Three different atoms in a one-dimensional trap

Atoms A, B and C of masses 6, 3 and 4 move on a continuous line, each in a harmonic trap with ħ = ω = 1. Pairs repel by gδ(x − x′), with g(AB) = 2, g(AC) = 2 and g(BC) = 1. E is the second level of even parity of the internal motion, without the centre of mass's ½.

Bounds are rounded outwards (lower ones down, upper ones up). Gaps come from the printed numbers.

In mass-scaled coordinates this is a plane oscillator, where a pair of reduced mass μ makes a δ line of strength γ = g√μ: 2√2 = 2.8284 for AB, 2√(12/5) = 3.0984 for AC and 1√(12/7) = 1.3093 for BC. Each ordering fills a wedge of angle φ, with cos²φ = 2 × (12/5)/6² = 2/15 (68.58°) for BAC, cos²φ = 2 × (12/7)/3² = 8/21 (51.89°) for ABC and cos²φ = (12/5) × (12/7)/4² = 9/35 (59.53°) for ACB. Free levels are 1, 3, 3, 3, 5, 5, 5, 5, …, and hard cores on all three pairs give 1 + 180°/59.53° in ACB, so 3 ≤ E ≤ 4.024.

In the free states with (2, 0), (1, 1) and (0, 2) quanta along and across AB, √π V = 2.8284 × [[1, 0, 0], [0, 0, 0], [0, 0, 1/2]] + 3.0984 × [[59/150, −0.1442, 13/75], [−0.1442, 26/75, 0.3846], [13/75, 0.3846, 19/25]] + 1.3093 × [[33/98, −0.0491, 52/147], [−0.0491, 104/147, −0.2943], [52/147, −0.2943, 67/147]] ≈ [[4.488, −0.511, 1.000], [−0.511, 2.000, 0.806], [1.000, 0.806, 4.366]], with eigenvalues 1.529, 3.886 and 5.440, so first order estimates 3 + 1.529/√π = 3.863.

Weinstein weakens each line by letting it act on only n Hermite modes. With G their free resolvent, each negative eigenvalue of 1/γ + G(ε) is a level lifted above ε. Take ε = 3.17 and the mode exp(−x²/2), which leaves 2.67 for the motion across. On one line G = Γ(−1.085)/2Γ(−0.585) = −1.5690. Between lines √π G = Σⱼ C(2j, j) 4⁻ʲ cos²ʲφ/(2j + 1 − ε):
AB and AC: −1/2.17 − (1/15)/0.17 + (1/150)/1.83 + (1/1350)/3.83 + 8.64×10⁻⁵/5.83 + …, so the whole series gives G = −0.4791
AB and BC: −1/2.17 − (4/21)/0.17 + (8/147)/1.83 + (160/9261)/3.83 + (160/27783)/5.83 + …, so G = −0.8721
AC and BC: −1/2.17 − (9/70)/0.17 + (243/9800)/1.83 + 0.00531/3.83 + 0.00120/5.83 + …, so G = −0.6781.
On AB, AC and BC, 1/γ + G = [[0.3536 − 1.5690, −0.4791, −0.8721], [−0.4791, 0.3227 − 1.5690, −0.6781], [−0.8721, −0.6781, 0.7638 − 1.5690]], with eigenvalues −2.45, −0.771 and −0.050. Of four free levels under 3.17, one can stay, so E ≥ 3.17. At 3.22, [[−0.828, −0.423, −0.722], [−0.423, −0.859, −0.575], [−0.722, −0.575, −0.418]] lifts two of four, too few.

Rayleigh–Ritz with polynomials in each wedge's polar coordinates gives upper bounds. Gaps are relative to the shift from 3, about 0.434.
n | trial functions | lower | upper | gap | time
1 | hard cores | 3.17 | 4.03 | 198% | 70 ms
2 | 19 | 3.433 | 3.455 | 5.1% | 80 ms
4 | 61 | 3.433931 | 3.433958 | 0.0062% | 90 ms
8 | 127 | 3.4339402 | 3.4339415 | 0.00030% | 0.13 s
16 | 271 | 3.43394096 | 3.43394129 | 7.6×10⁻⁵% | 0.27 s
So 3.43394096 ≤ E ≤ 3.43394129. Eight modes give 3.331 without AB (whose trial ⟨V⟩ is 0.036), 3.402 without AC (whose trial ⟨V⟩ is 0.009) and 3.267 without BC (whose trial ⟨V⟩ is 0.164).

The same methods enclose the other low levels of this symmetry.
level | free | bounds (lower at n = 8) | all cores hard
lowest | 1 | [2.7625, 2.7641] | 1 + 180°/68.58° ≈ 3.625 in BAC
third | 3 | [3.918224, 3.918234] | 1 + 180°/51.89° ≈ 4.469 in ABC
fourth | 3 | [4.6073, 4.6122] | 3 + 180°/68.58° ≈ 5.625 in BAC
fifth | 5 | [5.395047, 5.395051] | 3 + 180°/59.53° ≈ 6.024 in ACB
sixth | 5 | [5.638590, 5.638595] | 1 + 360°/68.58° ≈ 6.249 in BAC

Scaling all couplings:
g(AB), g(AC), g(BC) | lower at n = 16 | upper
0.2, 0.2, 0.1 | 3.0793952 | 3.0793954
1, 1, 0.5 | 3.2929975 | 3.2929979
4, 4, 2 | 3.5813223 | 3.5813304
20, 20, 10 | 3.9118173 | 3.9118208